Where Temple's bound loses for ¹Σ⁺, ³Σ⁺ and ³Π in He₃H⁵⁺ (line with spacings R, 2R and R, R = 1.25 bohr)

Two electrons move in the continuum around fixed nuclei: He(1), He(2), He(3) and H lie on a line in that order, with spacings R, 2R and R, where R = 1.25. In atomic units Ĥ = h₁ + h₂ + 1/r₁₂, with h = −∇²/2 − 2/r_He(1) − 2/r_He(2) − 2/r_He(3) − 1/r_H. Energies omit the nuclear repulsion, 2/1.25 + 4/1.25 + 4/2.5 + 2/3.75 + 4/3.75 + 2/5 = 8.4. The point group is C∞v, of whose rotations about the z axis only multiples of 45° are used to sort the states. In each of the sectors ¹Σ⁺ (totally symmetric), ³Σ⁺ and ³Π (transforming like x), the levels are E₀ ≤ E₁ ≤ …, with each multiplet counted once. How is a trial function's residual spread over kinetic energy, and what does weighting it gain?

Bounds are rounded outwards (lower ones and ρ down, upper ones up), and gaps and percentages come from the printed numbers. Gaps, w and w·m are rounded up, and shares of ‖r‖² down.

Certified lower bounds on the levels of h include −4.888 (1σ), −4.140 (2σ), −3.677 (3σ), −2.527 (1π) and −2.135 (2π). Their sums bound the levels of Ĥ, as the repulsion is positive. Bazley's projection, 1/r₁₂ ≥ (Q r₁₂ Q)⁻¹ with Q spanned by the pairs of 29 orbitals, restores part of it:

sector | some low configurations without repulsion | Bazley's E₀ ≥ | Bazley's E₁ ≥
¹Σ⁺ | (1σ)² −9.776, 1σ 2σ −9.028, 1σ 3σ −8.565 | −8.782 | −8.651
³Σ⁺ | 1σ 2σ −9.028, 1σ 3σ −8.565, 2σ 3σ −7.817 | −8.688 | −7.894
³Π | 1σ 1π −7.415, 1σ 2π −7.023, 2σ 1π −6.667 | −6.879 | −6.630

For a normalized ψ of K symmetrized correlated Gaussians, λ = ⟨Ĥ⟩ is an upper bound and r = (Ĥ − λ)ψ is the residual. If λ < ρ ≤ E₁, then (Ĥ − E₀)(Ĥ − ρ) ≥ 0, which gives Temple's E₀ ≥ λ − ‖r‖²/(ρ − λ). Even with half its kinetic energy, h is certified to stay above −8.1. So with T the electrons' kinetic energy and any s > 0, Ĥ + c ≥ (T + s)/2 for c = 16.2 + s/2. Dividing the product by Ĥ + c discounts the residual's short wavelengths, and gives the weighted bound E₀ ≥ λ − μ(ρ + c)/(ρ − λ) for a certified μ ≥ 2⟨r|(T + s)⁻¹|r⟩. Both norms are rounded up far enough to cover the rounding of λ.

Both norms come from m(t) = ⟨r|exp(−tT)|r⟩, in which kinetic energies above about 1/t are damped: ‖r‖² = m(0), and μ must be at least 2∫exp(−st)m(t)dt over t > 0. That integrand is convex, so trapezoids overestimate it, and any μ ≥ Σ w·m will do. The weight w is exp(−st) times the lengths of the intervals beside t, with 2/s for the unbounded one. Each sector's first table has m for several bases, and that sum for the largest, all rounded up. Its second compares some smaller bases' gaps with their error, estimated by the height δ of their λ above the best one.

¹Σ⁺ has ρ = −8.651, s = 2 and c = 17.2:

t | m, K = 16 | m, K = 64 | m, K = 256 | w | w·m
0 | 5.46 | 1.78 | 0.313 | 5.00×10⁻⁶ | 1.57×10⁻⁶
5×10⁻⁶ | not computed | not computed | 0.0706 | 2.00×10⁻⁵ | 1.42×10⁻⁶
2×10⁻⁵ | not computed | not computed | 0.0258 | 9.50×10⁻⁵ | 2.46×10⁻⁶
0.0001 | not computed | 0.567 | 0.00799 | 0.000480 | 3.84×10⁻⁶
0.0005 | not computed | 0.201 | 0.00216 | 0.00190 | 4.11×10⁻⁶
0.002 | 1.51 | 0.0793 | 0.000698 | 0.00947 | 6.62×10⁻⁶
0.01 | 0.509 | 0.0201 | 0.000179 | 0.0471 | 8.44×10⁻⁶
0.05 | 0.0994 | 0.00389 | 3.30×10⁻⁵ | 0.172 | 5.68×10⁻⁶
0.2 | 0.0155 | 0.000620 | 4.07×10⁻⁶ | 0.637 | 2.60×10⁻⁶
1 | 0.00130 | 4.21×10⁻⁵ | 2.19×10⁻⁷ | 0.244 | 5.35×10⁻⁸

The sum is at most 3.68×10⁻⁵. With μ = 3.68×10⁻⁵ and λ = −8.74448 the gap is 3.68×10⁻⁵·8.549/0.09348 ≤ 0.00337, against Temple's 0.313/0.09348 ≤ 3.35. So E₀ ∈ [−8.74785, −8.74448].

K | λ | δ | ‖r‖² | μ | Temple gap/δ | weighted gap/δ
8 | −8.656 | 0.0885 | 5.90 | 0.0886 | 13333 | 1712
16 | −8.696 | 0.0485 | 5.46 | 0.0772 | 2502 | 302

³Σ⁺ has ρ = −7.894, s = 5 and c = 18.7:

t | m, K = 16 | m, K = 64 | m, K = 256 | w | w·m
0 | 4.65 | 1.36 | 0.160 | 5.00×10⁻⁶ | 8.00×10⁻⁷
5×10⁻⁶ | not computed | not computed | 0.0159 | 2.00×10⁻⁵ | 3.18×10⁻⁷
2×10⁻⁵ | not computed | not computed | 0.00659 | 9.50×10⁻⁵ | 6.27×10⁻⁷
0.0001 | not computed | 0.255 | 0.00207 | 0.000480 | 9.94×10⁻⁷
0.0005 | 1.81 | 0.0710 | 0.000658 | 0.00190 | 1.26×10⁻⁶
0.002 | 0.722 | 0.0256 | 0.000230 | 0.00941 | 2.17×10⁻⁶
0.01 | 0.205 | 0.00662 | 5.95×10⁻⁵ | 0.0457 | 2.72×10⁻⁶
0.05 | 0.0435 | 0.00131 | 1.10×10⁻⁵ | 0.148 | 1.63×10⁻⁶
0.2 | 0.00635 | 0.000191 | 1.44×10⁻⁶ | 0.203 | 2.93×10⁻⁷

The sum is at most 1.09×10⁻⁵. With μ = 1.09×10⁻⁵ and λ = −8.682023 the gap is 1.09×10⁻⁵·10.806/0.788023 ≤ 0.000150, against Temple's 0.160/0.788023 ≤ 0.204. So E₀ ∈ [−8.682173, −8.682023].

K | λ | δ | ‖r‖² | μ | Temple gap/δ | weighted gap/δ
2 | −8.180 | 0.502 | 9.14 | 0.508 | 64 | 38
4 | −8.508 | 0.174 | 9.83 | 0.274 | 92 | 28
8 | −8.611 | 0.0710 | 6.94 | 0.106 | 136 | 23
16 | −8.665 | 0.0170 | 4.65 | 0.0298 | 355 | 25
32 | −8.6785 | 0.00352 | 2.53 | 0.00667 | 916 | 26

³Π has ρ = −6.63, s = 5 and c = 18.7 (its Gaussians also reach ³Φ, which Bazley's bound puts above −6.298):

t | m, K = 16 | m, K = 64 | m, K = 256 | w | w·m
0 | 2.67 | 0.828 | 0.161 | 2.00×10⁻⁵ | 3.22×10⁻⁶
2×10⁻⁵ | not computed | not computed | 0.0178 | 0.000100 | 1.78×10⁻⁶
0.0001 | not computed | 0.208 | 0.00668 | 0.000480 | 3.21×10⁻⁶
0.0005 | 1.20 | 0.0599 | 0.00268 | 0.00190 | 5.10×10⁻⁶
0.002 | 0.553 | 0.0254 | 0.00121 | 0.00941 | 1.14×10⁻⁵
0.01 | 0.167 | 0.00853 | 0.000440 | 0.0457 | 2.02×10⁻⁵
0.05 | 0.0465 | 0.00207 | 0.000108 | 0.148 | 1.60×10⁻⁵
0.2 | 0.0102 | 0.000339 | 1.57×10⁻⁵ | 0.203 | 3.19×10⁻⁶

The sum is at most 6.41×10⁻⁵. With μ = 6.41×10⁻⁵ and λ = −6.86831 the gap is 6.41×10⁻⁵·12.07/0.23831 ≤ 0.00325, against Temple's 0.161/0.23831 ≤ 0.676. So E₀ ∈ [−6.87156, −6.86831].

K | λ | δ | ‖r‖² | μ | Temple gap/δ | weighted gap/δ
4 | −6.715 | 0.153 | 4.50 | 0.123 | 346 | 114
8 | −6.806 | 0.0623 | 3.71 | 0.0665 | 338 | 73
16 | −6.852 | 0.0163 | 2.67 | 0.0255 | 738 | 85

At most 2.72 m(t) of ‖r‖² can lie at kinetic energies T < 1/t, so the rest lies higher. That share is shown for the largest basis, using a lower bound on its ‖r‖². The table also gives the factors by which the error and the two norms fall as K grows, and the enclosure's width relative to the ionization energy (the ion's ground energy, from a separate trial function, less this level's upper bound: −4.885 + 8.744 = 3.859 for ¹Σ⁺, −4.885 + 8.682 = 3.797 for ³Σ⁺, −4.885 + 6.868 = 1.983 for ³Π).

sector | share of ‖r‖² | K | δ falls by | μ by | ‖r‖² by | width | seconds for the largest basis
¹Σ⁺ | 1 − 2.72·0.0258/0.312 ≥ 77% at T > 50000 | 8 → 16 | 1.8 | 1.1 | 1.1 | 0.087% | 22
³Σ⁺ | 1 − 2.72·0.0159/0.159 ≥ 72% at T > 200000 | 8 → 32 | 20 | 16 | 2.7 | 0.0040% | 22
³Π | 1 − 2.72·0.00668/0.160 ≥ 88% at T > 10000 | 4 → 16 | 9.4 | 4.8 | 1.7 | 0.16% | 40